Frustrating spins 1/2 on a triangular cupola

All 9 sites have spin s = 1/2. H = Σ J Sᵢ·Sⱼ over 15 bonds:
J = 1 on 1–7, 2–7, 3–8, 4–8, 5–9, 6–9
J = −1 on 7–8, 7–9, 8–9
J = x on 1–2, 1–6, 2–3, 3–4, 4–5, 5–6
As x rises from 0, bound the first point x* at which the ground state's total spin changes.

Bounds are rounded outwards (lower ones down, upper ones up), and the intercepts and slopes of the states' lines are rounded up. Percentages come from the printed bounds.

Write H = A + xB. For x ≤ 0, Lieb–Mattis applies to the sublattices {1…6} and {7,8,9}, of spins 6×1/2 = 3 and 3×1/2 = 3/2, so S = 3/2. Let E be the lowest energy with S = 3/2, and F that of the other 4 sectors. Certified diagonalization (<0.1 s) gives, at x = 0:
S | multiplets | energy ≥ | slope ⟨B⟩ ≤
1/2 | 42 | −3.115 | 0.556
3/2 | 48 | −3.297 | 1.326
5/2 | 27 | −2.111 | 1.446
7/2 | 8 | −0.751 | 1.501
9/2 | 1 | 0.749 | 1.501

Split B into solvable pieces, with S(…) summing spins:
  0.5 S₁·S(2,6) ≥ −0.5×(1/2)×(1 + 1) = −0.5; likewise S₂·S(1,3), S₃·S(2,4), S₄·S(3,5), S₅·S(4,6) and S₆·S(1,5)
Pairs in several pieces get their full J: 2×0.5 = 1 on 1–2, 1–6 (and pairs equivalent by symmetry). So B ≥ −6×0.5 = −3. By Weyl, F ≥ −3.115 − 3x while E's state at x = 0 gives E ≤ −3.296 + 1.326x, so x* ≥ 0.181/4.326 ≥ 0.0418.

E and F are concave, so they lie above their chords and below their states' lines ⟨A⟩ + x⟨B⟩. The spin holds while one of E's lines is under F's chords, and has changed once one of F's lines is under E's chords. A coarse scan first finds the spin changed at x = 0.5, so start there.
x = 0.5: E ≥ −2.676 with line −3.161 + 0.971x, and F ≥ −3.016 (S = 1/2) with line −2.836 − 0.359x.
  −3.296 + 1.326x minus F's chord is −0.181 at 0 and 0.383 at 0.5, so x* ≥ 0.5×0.181/0.564 ≥ 0.16.
  S = 1/2's line from x = 0, −3.114 + 0.556x, minus E's chord is 0.183 at 0 and −0.16 at 0.5, so x* ≤ 0.5×0.183/0.343 ≤ 0.27.
x = 0.2: E ≥ −3.036 with line −3.292 + 1.283x, and F ≥ −3.025 (S = 1/2) with line −3.088 + 0.323x.
  [0, 0.2] is safe: at worst, at 0.2, −3.035 < −3.025.
  −3.292 + 1.283x minus F's chord is −0.0104 at 0.2 and 0.3655 at 0.5, so x* ≥ 0.2 + 0.3×0.0104/0.3759 ≥ 0.2083.
  −3.088 + 0.323x minus E's chord is 0.0126 at 0.2 and −0.2505 at 0.5, so x* ≤ 0.2 + 0.3×0.0126/0.2631 ≤ 0.2144.
x = 0.217: E ≥ −3.0138 with line −3.291 + 1.2781x, and F ≥ −3.0191 (S = 1/2) with line −3.0835 + 0.2972x.
  −3.291 + 1.2781x minus F's chord is −0.01038 at 0.2 and 0.0054477 at 0.217, so x* ≥ 0.2 + 0.017×0.01038/0.0158277 ≥ 0.2111.
  −3.0835 + 0.2972x minus E's chord is 0.01194 at 0.2 and −0.0052076 at 0.217, so x* ≤ 0.2 + 0.017×0.01194/0.0171476 ≤ 0.2119.
x = 0.2115: E ≥ −3.0208 with line −3.2914 + 1.2797x, and F ≥ −3.0208 (S = 1/2) with line −3.0853 + 0.3056x.
  −3.2914 + 1.2797x minus F's chord is −0.01046 at 0.2 and 0.00005655 at 0.2115, so x* ≥ 0.2 + 0.0115×0.01046/0.01051655 ≥ 0.2114.
  −3.0853 + 0.3056x minus E's chord is 0.0001344 at 0.2115 and −0.0051848 at 0.217, so x* ≤ 0.2115 + 0.0055×0.0001344/0.0053192 ≤ 0.2117.

So 0.2114 ≤ x* ≤ 0.2117. The width is 0.14% of the lower end, and Weyl's bound reached 20% of that end. To first order in x, S = 1/2 would cross at (−3.115 + 3.297)/(1.326 − 0.556) ≈ 0.236. Classical spins start to cant near 0.250. Further diagonalization finds a ground state with S = 1/2 at x = 0.213, 0.5 and 1; S = 3/2 at x = 1.5, 2, 3, 5 and 10.